A one-dimensional cluster A₂B₂ with contact forces

The real line holds two bosons A of mass 1 and two bosons B of mass 1. H = Σpᵢ²/2mᵢ + Σgᵢⱼδ(xᵢ − xⱼ) over six pairs (ħ = 1), where g(AA) = −1, g(AB) = −2 and g(BB) = −3. Is A₂B₂ stable, and where is the bottom E of its spectrum?

Decimal bounds, including those on the margin of stability, are rounded outwards (lower ones down, upper ones up). Percentages come from the printed bounds.

A pair of reduced mass μ has the cusp exp(−κ|x|), with κ = −μg: κ(AA) = 1 × 1/2 = 1/2, κ(AB) = 2 × 1/2 = 1 and κ(BB) = 3 × 1/2 = 3/2. So A₂ is bound at −½ × 1/2 × 1 = −1/4, AB is bound at −½ × 1 × 2 = −1 and B₂ is bound at −½ × 3/2 × 3 = −9/4.

Hall–Post: the internal kinetic energy is the sum of the pairs' relative ones with weights (mᵢ + mⱼ)/4, and each weight divides that pair's energy. That gives E ≥ −(1/4)/(1/2) − 4 × 1/(1/2) − (9/4)/(1/2) = −13.

Barta: E is at least the least Hψ/ψ of any positive ψ. The product ψ of the six cusps cancels every δ, and decays in each gap at the rate a = Σκ of the pairs spanning it. With vᵢ = −∂ᵢ ln ψ/mᵢ, the four orderings up to reflection have
ordering | a | v | Hψ/ψ = −Σ½mv² | probability
AABB | 5/2, 4, 7/2 | −5/2, −3/2, 1/2, 7/2 | −25/8 − 9/8 − 1/8 − 49/8 = −21/2 | 35/107
ABAB | 5/2, 4, 7/2 | −5/2, −3/2, 1/2, 7/2 | −25/8 − 9/8 − 1/8 − 49/8 = −21/2 | 35/107
ABBA | 5/2, 4, 5/2 | −5/2, −3/2, 3/2, 5/2 | −25/8 − 9/8 − 9/8 − 25/8 = −17/2 | 49/214
BAAB | 7/2, 4, 7/2 | −7/2, −1/2, 1/2, 7/2 | −49/8 − 1/8 − 1/8 − 49/8 = −25/2 | 25/214
The least value, in BAAB, proves E ≥ −25/2 = −12.5000. The probabilities go as 1/Πa, halved for ABBA and BAAB with no separate mirror image, and averaging gives E ≤ −2199/214 ≤ −10.2757.

The v need not be a gradient. Squaring ∂ᵢ + mᵢvᵢ proves E ≥ −max Σ½mv² whenever the separation speeds of two neighbours, before and after their exchange, add up to at least −2g: 2 for AA, 4 for AB and 6 for BB. The optimum rounds to this, with v reversed and negated in mirror images.
ordering | v | Σ½mv²
AABB | −2.48, −1.48, 0.48, 3.48 | 10.3408
ABAB | −2.68, −1.36, 0.68, 3.34 | 10.325
ABBA | −2.84, −1.5, 1.5, 2.84 | 10.3156
BAAB | −3.18, −0.5, 0.5, 3.18 | 10.3624
In AABB, for instance, AA has 2 × 1 = 2, AB has 1.96 + 2.04 = 4 with ABAB and BB has 2 × 3 = 6. Hence E ≥ −10.3624.

For an upper bound, let the rate in a gap depend freely on the two groups that it separates: a = 2.6 for A–AB₂, 3.4 for B–A₂B, 4 for A₂–B₂ and 4 for AB–AB.
ordering | probability, rounded to sum to 1 | v | Σ½mv² | contacts Σga
AABB | 0.3294 | −2.6, −1.4, 0.6, 3.4 | 10.32 | −2.6 − 8 − 10.2 = −20.8
ABAB | 0.3294 | −2.6, −1.4, 0.6, 3.4 | 10.32 | −5.2 − 8 − 6.8 = −20
ABBA | 0.2153 | −2.6, −1.4, 1.4, 2.6 | 8.720 | −5.2 − 12 − 5.2 = −22.4
BAAB | 0.1259 | −3.4, −0.6, 0.6, 3.4 | 11.92 | −6.8 − 4 − 6.8 = −17.6
The unrounded entries give E ≤ −10.3011, and sums of 3, 8 and 24 such functions, with identical particles told apart and then symmetrized, give −10.3055, −10.3129 and −10.3141 (1.0 s).

Against E ≤ −10.3141, relative gaps are 26% for Hall–Post, 21% for Barta and 0.19% for the unrounded v, whose bound is −10.3337 (10 ms). Uncertified, the optimum's multipliers (and the trial state) give probability 0.336 (0.333) to AABB, 0.330 (0.330) to ABAB and 0.194 (0.206) to ABBA, the trial state's three likeliest orderings, while ⟨δ⟩ is 1.35 (1.37) for AA, 1.66 (1.66) for AB and 2.01 (2.00) for BB.

The same bound on the fragments gives thresholds of at least −5.5468 for A + AB₂, at least −2.8728 for B + A₂B, −5/2 for A₂ + B₂ and −2 for AB + AB. So A₂B₂ is stable, by at least 4.7673, or about 46% of |E|.